The order of the levels of a spiked oscillator

In the continuum in three dimensions, H = −∇² + V(r) (ħ = 1, mass ½), with V(r) = r² + 100/r⁶. A level's label starts with its number of radial nodes plus one. In what order do the lowest levels come, and how short a proof does each step have?

Bounds are rounded outwards (lower ones down, upper ones up), and each staircase's heights away from the curve that it bounds, sometimes with an extra margin. Gaps between levels come from the printed numbers.

At a fixed energy ε, the reduced radial function obeys w″ = Qw, with Q = ℓ(ℓ + 1)/r² + (V − ε). By Sturm's theorem its zeros count the sector's levels below ε, and raising Q can only remove zeros. So a staircase above Q can prove that one level is below ε, and a staircase below Q that the next is above. The table lists consecutive levels from a validated integration, with the running number of states, not counting spin. It then gives the uncertified kinetic energy, the gap to the next level, between the middles of their intervals and relative to the lower one's kinetic energy, a separating ε, and the fewest steps found for the two staircases, with at most 60 each and round radii.

level | E between | states | ⟨T⟩ | gap | ε | steps
1s | 8.413 and 8.414 | 1 | 1.45 | 28% | 8.6 | 42 + 28
1p | 8.821 and 8.822 | 4 | 1.82 | 43% | 9.2 | 22 + 13
1d | 9.611 and 9.612 | 9 | 2.53 | 44% | 10.2 | 14 + 9
1f | 10.736 and 10.737 | 16 | 3.48 | 40% | 11.4 | 13 + 6
1g | 12.133 and 12.134 | 25 | 4.59 | 28% | 12.8 | 12 + 18
2s | 13.414 and 13.415 | 26 | 3.75 | 8.6% | – | none found
1h | 13.7361 and 13.7362 | 37 | 5.77 | 0.37% | – | none found
2p | 13.7577 and 13.7578 | 40 | 4.06 | 17% | 14.1 | 42 + 35
2d | 14.430 and 14.431 | 45 | 4.64 | – | – | –

Two of these pairs of staircases are written out below. On a step of height ±k², let a be k times its length. Then y = w′/w becomes k(y + k tanh a)/(k + y tanh a) for +k², and k(y − k tan a)/(k + y tan a) for −k². w starts at zero, and the last step adds a zero if it's entered with y < −k. A wall is an infinitely high step, which starts w at zero or ends the count. Each row gives the radius where a step ends, its height (proved in interval arithmetic), a, the new y and the zeros so far. The proof itself uses unrounded a and y.

For 1d < 10.2, Q = 100/r⁶ + 6/r² − 10.2 + r², and a staircase above Q must give at least one zero:
r | height | a | y | zeros
1.15 | wall | – | ∞ | 0
1.35 | 38.9 | 1.247 | 7.359 | 0
1.5 | 11.44 | 0.5073 | 4.431 | 0
1.65 | 3.5 | 0.2806 | 3.000 | 0
1.8 | −0.31 | 0.08352 | 2.035 | 0
1.95 | −2.16 | 0.2205 | 1.302 | 0
2.35 | −2.99 | 0.6917 | −0.08017 | 0
2.55 | −2.41 | 0.3105 | −0.5880 | 0
2.75 | −1.61 | 0.2538 | −1.042 | 0
2.95 | −0.65 | 0.1612 | −1.486 | 0
3.2 | 0.72 | 0.2121 | −2.064 | 0
3.5 | 2.6 | 0.4837 | −3.154 | 0
4.3 | 8.64 | 2.352 | 4.976 | 1
∞ | wall | – | – | 1

For 1f > 10.2, Q = 100/r⁶ + 12/r² − 10.2 + r², and a staircase below Q must give no zeros:
r | height | a | y | zeros
1.4 | 11.16 | 4.677 | 3.341 | 0
1.65 | 1.88 | 0.3428 | 2.103 | 0
1.85 | −0.78 | 0.1766 | 1.365 | 0
2.55 | −2.01 | 0.9924 | −0.3259 | 0
2.75 | −1.49 | 0.2441 | −0.6749 | 0
3 | −0.82 | 0.2264 | −1.067 | 0
3.3 | 0.27 | 0.1559 | −1.445 | 0
3.8 | 1.86 | 0.6819 | −1.710 | 0
∞ | 5.1 | – | k ≈ 2.258 | 0

For 1g < 12.8, Q = 100/r⁶ + 20/r² − 12.8 + r², and a staircase above Q must give at least one zero:
r | height | a | y | zeros
1.3 | wall | – | ∞ | 0
1.55 | 21.45 | 1.158 | 5.646 | 0
1.75 | 5.14 | 0.4534 | 3.212 | 0
1.9 | 0.28 | 0.07937 | 2.197 | 0
2.1 | −1.52 | 0.2466 | 1.303 | 0
2.65 | −2.64 | 0.8936 | −0.3597 | 0
2.85 | −2.02 | 0.2843 | −0.8368 | 0
3.1 | −0.99 | 0.2487 | −1.386 | 0
3.4 | 0.56 | 0.2245 | −2.064 | 0
3.8 | 3.06 | 0.6997 | −3.508 | 0
4.7 | 10.21 | 2.876 | 3.662 | 1
∞ | wall | – | – | 1

For 2s > 12.8, Q = 100/r⁶ − 12.8 + r², and a staircase below Q must give at most one zero:
r | height | a | y | zeros
1.15 | 31.75 | 6.480 | 5.635 | 0
1.3 | 9.6 | 0.4648 | 3.901 | 0
1.4 | 2.44 | 0.1562 | 2.987 | 0
1.5 | −1.78 | 0.1334 | 2.159 | 0
1.6 | −4.28 | 0.2069 | 1.415 | 0
1.75 | −6.26 | 0.3753 | 0.3511 | 0
2.6 | −7.26 | 2.290 | 4.025 | 1
2.8 | −5.72 | 0.4783 | 1.487 | 1
2.95 | −4.76 | 0.3273 | 0.6063 | 1
3.1 | −3.95 | 0.2981 | −0.004042 | 1
3.2 | −3.08 | 0.1755 | −0.3154 | 1
3.3 | −2.47 | 0.1572 | −0.5830 | 1
3.4 | −1.84 | 0.1356 | −0.8160 | 1
3.5 | −1.18 | 0.1086 | −1.018 | 1
3.7 | −0.5 | 0.1414 | −1.407 | 1
3.9 | 0.92 | 0.1918 | −1.697 | 1
4.2 | 2.43 | 0.4677 | −1.935 | 1
∞ | 4.85 | – | k ≈ 2.202 | 1